Anticommuting sets for the cluster model in a field on an infinite chain of corner-sharing squares

Each site has a spin ½ with Pauli matrices X, Y, Z, and a string is a product of these. H is the sum of h over all shifts of the site numbers by multiples of 3. Enclose the ground-state energy per cell, e₀, for
  (a) h = −Z₂Z₃X₄Z₅Z₆ − Z₁X₂Z₄ − 2Z₁X₃Z₄ − Y₁ − Y₂ − 2Y₃
  (b) h = −Z₂Z₃X₄Z₅Z₆ − 4Z₁X₂Z₄ − Z₁X₃Z₄ − 3Y₁ − 2Y₂ − 3Y₃
  (c) h = −Z₂Z₃X₄Z₅Z₆ − 2Z₁X₂Z₄ − 2Z₁X₃Z₄ − Y₁ − Y₂ − Y₃

Bounds are rounded outwards (lower ones down, upper ones up). Percentages come from the rounded numbers as printed.

(a) Giving each term its own lowest eigenvalue, e₀ ≥ −8. After averaging the state over shifts, a string and its shifts have the same mean. These terms anticommute:
  Z₂Z₃X₄Z₅Z₆ with Y₂, Y₃, Y₄, Y₅, Y₆
  Z₁X₂Z₄ with Y₁, Y₂, Y₄
  Z₁X₃Z₄ with Y₁, Y₃, Y₄
A sum Σ aP of mutually anticommuting strings squares to Σ a², so it is at least −√(Σ a²). Splitting the terms into such groups,
  −Y₁ − Z₁X₂Z₄ ≥ −√(1 + 1) = −√2
  −Y₂ − Z₂Z₃X₄Z₅Z₆ ≥ −√(1 + 1) = −√2
  −2Y₃ − 2Z₁X₃Z₄ ≥ −√(4 + 4) = −2√2
and e₀ ≥ −4√2 ≥ −5.6569.

For an upper bound, start from the state with Y₁ = Y₂ = Y₃ = 1, repeated every three sites. With c = cos θ and s = sin θ, U = exp(iθG/2) has U†PU = cP + i·sPG if P anticommutes with G. Apply U, with all its repeats, in turn for
  G = Z₁Z₃Z₄, c₁ = 15/17, s₁ = 8/17
  G = Z₁Z₂Z₄, c₂ = 12/13, s₂ = 5/13
Only products of the fixed strings have nonzero means in the starting state, so ⟨Z₂Z₃X₄Z₅Z₆⟩ = 0, ⟨Z₁X₂Z₄⟩ = s₂ = 5/13, ⟨Z₁X₃Z₄⟩ = s₁ = 8/17, ⟨Y₁⟩ = c₁²c₂² = 32400/48841, ⟨Y₂⟩ = c₂ = 12/13, ⟨Y₃⟩ = c₁ = 15/17. This gives ⟨h⟩ = −5/13 − 2·(8/17) − 32400/48841 − 12/13 − 2·(15/17) ≤ −4.6769.

Hence −5.6569 ≤ e₀ ≤ −4.6769, a gap of 21% of the trial energy's depth below the spectrum's mean (at 0). A ring of 12 sites gives −4.855 (uncertified).

(b) Term by term, e₀ ≥ −14. Grouping the terms,
  −3Y₁ − 4Z₁X₂Z₄ ≥ −√(9 + 16) = −5
  −2Y₂ − Z₂Z₃X₄Z₅Z₆ ≥ −√(4 + 1) = −√5
  −3Y₃ − Z₁X₃Z₄ ≥ −√(9 + 1) = −√10
and e₀ ≥ −5 − √5 − √10 ≥ −10.3984.

Putting a = ⟨P⟩ gives Σ⟨P⟩² ≤ 1 on any such set. These inequalities can be added with weights, even where the sets overlap. The weighted sets
  4 × {Z₁X₂Z₄, Y₁}
  3 × {Z₁X₂Z₄, Y₂}
  2 × {Z₁X₃Z₄, Y₃}
  2 × {Z₂Z₃X₄Z₅Z₆, Y₃}
add up to 2⟨Z₂Z₃X₄Z₅Z₆⟩² + 7⟨Z₁X₂Z₄⟩² + 2⟨Z₁X₃Z₄⟩² + 4⟨Y₁⟩² + 3⟨Y₂⟩² + 4⟨Y₃⟩² ≤ 11. By Cauchy–Schwarz, with each squared coupling divided by its coefficient in that sum,
  ⟨h⟩² ≤ 11·(1/2 + 16/7 + 1/2 + 9/4 + 4/3 + 9/4) = 4213/42,
so e₀ ≥ −10.0155.

For an upper bound, start from the state with Y₁ = Y₂ = Y₃ = 1, repeated every three sites. Apply U, with all its repeats, for
  G = Z₁Z₂Z₄, c₁ = 15/17, s₁ = 8/17
Then ⟨Z₂Z₃X₄Z₅Z₆⟩ = ⟨Z₁X₃Z₄⟩ = 0, ⟨Z₁X₂Z₄⟩ = s₁ = 8/17, ⟨Y₁⟩ = c₁² = 225/289, ⟨Y₂⟩ = c₁ = 15/17, ⟨Y₃⟩ = 1. This gives ⟨h⟩ = −4·(8/17) − 3·(225/289) − 2·(15/17) − 3 = −2596/289 ≤ −8.9826.

Hence −10.0155 ≤ e₀ ≤ −8.9826, a gap of 11% of the trial energy's depth below the spectrum's mean (at 0). A ring of 12 sites gives −9.135.

(c) Term by term, e₀ ≥ −8. Grouping the terms,
  −Y₁ − 2Z₁X₂Z₄ ≥ −√(1 + 4) = −√5
  −Y₂ − Z₂Z₃X₄Z₅Z₆ ≥ −√(1 + 1) = −√2
  −Y₃ − 2Z₁X₃Z₄ ≥ −√(1 + 4) = −√5
and e₀ ≥ −√2 − 2√5 ≥ −5.8864.

The weighted sets
  4 × {Z₁X₂Z₄, Y₁}
  2 × {Z₁X₂Z₄, Y₂}
  1 × {Z₁X₃Z₄, Y₁}
  5 × {Z₁X₃Z₄, Y₃}
  3 × {Z₂Z₃X₄Z₅Z₆, Y₂}
add up to 3⟨Z₂Z₃X₄Z₅Z₆⟩² + 6⟨Z₁X₂Z₄⟩² + 6⟨Z₁X₃Z₄⟩² + 5⟨Y₁⟩² + 5⟨Y₂⟩² + 5⟨Y₃⟩² ≤ 15. By Cauchy–Schwarz,
  ⟨h⟩² ≤ 15·(1/3 + 4/6 + 4/6 + 1/5 + 1/5 + 1/5) = 34,
so e₀ ≥ −√34 ≥ −5.8310.

For an upper bound, take the state (unnormalized, with Z = 1 on ↑), repeated every three sites:
  (6 − 3i)|↑↑↓⟩ − i|↑↓↑⟩ + 7|↑↓↓⟩ − i|↓↑↑⟩ + 7|↓↑↓⟩ + (6 + 3i)|↓↓↓⟩ on sites 2, 3 and 4, with ⟨Y₂⟩ = ⟨Y₃⟩ = 42/95, ⟨Y₄⟩ = 14/95, ⟨Z₄⟩ = −93/95, ⟨X₂Z₄⟩ = ⟨X₃Z₄⟩ = −84/95, ⟨Z₂Z₃⟩ = −1/19, ⟨Z₂Z₃X₄⟩ = 0
A term's mean is the product of its parts' means in the blocks. This gives ⟨h⟩ = −2·(−93/95)·(−84/95) − 2·(−93/95)·(−84/95) − 14/95 − 42/95 − 42/95 ≤ −4.4939.

Hence −5.8310 ≤ e₀ ≤ −4.4939, a gap of 30% of the trial energy's depth below the spectrum's mean (at 0). A ring of 12 sites gives −5.316.